The magnetization curve of the spin-(1, ½) Heisenberg comb

Each cell n ∈ ℤ has spins aₙ and bₙ of lengths 1 and ½ (ħ = 1), and

H = H₀ − h Sᶻ_total, with H₀ = Σₙ [aₙ·aₙ₊₁ + 0.5 aₙ·bₙ].

Bound M, the ground state's Sᶻ per cell, for h ≥ 0.

Bounds on energies, M and h are rounded outwards (lower ones down, upper ones up). Widths come from the printed bounds.

Let e(h) be the ground-state energy per cell. At h = 2.8, the translates of

K = 0.5 a₁·a₂ + 0.5 a₂·a₃ + 0.5 a₂·b₂ − 0.6 aᶻ₁ − 1.6 aᶻ₂ − 0.6 aᶻ₃ − 2.8 bᶻ₂

add up to H. The cluster also holds b₁, which this operator leaves free but the sectors count. The lowest sectors of K begin at −3.198 for total Sᶻ = 0 (26 states), −3.488 for 1 (22), −3.488 for 2 (13) and −3.462 for 3 (5). So e(2.8) ≥ −3.488.

Below, L ≤ e comes in the same way from clusters of up to nine spins, with optimized weights. These are separate certificates, which are not printed, and L(2.8) = −3.42 improves on the bound from K. A matrix-product state with ⟨H₀⟩ ≤ ε and magnetization m (both rounded safely) gives e ≤ U = ε − hm, rounded up. Reversing all spins shows that M ≥ 0 for h > 0. A ground state at h is a trial state at h′, so (h′ − h)M ≤ U(h) − L(h′), and the best h′ on each side gives the last column. A cluster certificate proves M = 1.5 for h > 4.284.

h | ε | m | U | L | proved M
0 | −1.6379 | 0 | −1.6379 | −1.687 | within ±0.30
0.4 | −1.57 | 0.3282 | −1.7012 | −1.754 | 0.03 to 0.57
0.8 | −1.4767 | 0.5 | −1.8767 | −1.929 | 0.30 to 0.69
1.2 | −1.3683 | 0.6081 | −2.098 | −2.154 | 0.43 to 0.77
1.6 | −1.2316 | 0.7059 | −2.361 | −2.421 | 0.54 to 0.87
2 | −1.0577 | 0.8024 | −2.6625 | −2.709 | 0.63 to 0.95
2.4 | −0.8375 | 0.9025 | −3.0035 | −3.053 | 0.73 to 1.05
2.8 | −0.5652 | 1.0071 | −3.385 | −3.42 | 0.84 to 1.14
3.2 | −0.2482 | 1.1128 | −3.8091 | −3.849 | 0.97 to 1.22
3.6 | 0.0993 | 1.215 | −4.2747 | −4.297 | 1.06 to 1.34
4 | 0.5225 | 1.3262 | −4.7823 | −4.807 | 1.21 to 1.42
4.4 | 1.25 | 1.5 | −5.35 | −5.35 | 1.5

The trial magnetization rises at every step of this grid until it saturates.

At h = 2, the rows 1.2 and 2.8 give (−2.154 + 2.6625)/0.8 ≤ M ≤ (−2.6625 + 3.42)/0.8. That interval depends on the cluster (a run of sites in the order a₁, b₁, a₂, …) as follows. The row a₁…a₃ beats the −3.488 of K on the same cluster, because K has simple weights in place of the optimal ones.

best of up to three clusters of each length, by the sum of both L | L(1.2) | L(2.8) | M(2) | width, as a part of saturation | time
a₁b₁a₂ | −2.656 | −3.696 | 0.008 to 1.30 | 86% | 0.04 s
a₁…b₂ | −2.641 | −3.692 | 0.02 to 1.29 | 85% | 0.06 s
a₁…a₃ | −2.234 | −3.487 | 0.53 to 1.04 | 34% | 0.1 s
a₁…b₃ | −2.232 | −3.487 | 0.53 to 1.04 | 34% | 0.2 s
a₁…a₄ | −2.186 | −3.456 | 0.59 to 1.00 | 27% | 0.6 s
a₁…b₄ | −2.185 | −3.455 | 0.59 to 1.00 | 27% | 0.7 s
first table (up to 9 spins) | −2.154 | −3.42 | 0.63 to 0.95 | 21% | 2 s

The rounded table can't prove an exactly flat plateau, but it limits how wide one can be. A state of magnetization M has ⟨H₀⟩ ≥ L + hM for every row of the first table. To be a ground state it must lie at or below every trial energy, which is possible only between the fields listed here for chosen values of M.

M | ⟨H₀⟩ ≥ | lowest h | highest h
0 | −1.687 | 0 | (−1.57 + 1.687)/0.3282 ≤ 0.36
1/2 | −1.529 | (−1.529 + 1.57)/(0.5 − 0.3282) ≥ 0.23 | (−1.2316 + 1.529)/(0.7059 − 0.5) ≤ 1.45
1 | −0.62 | (−0.62 + 0.8375)/(1 − 0.9025) ≥ 2.23 | (−0.2482 + 0.62)/(1.1128 − 1) ≤ 3.30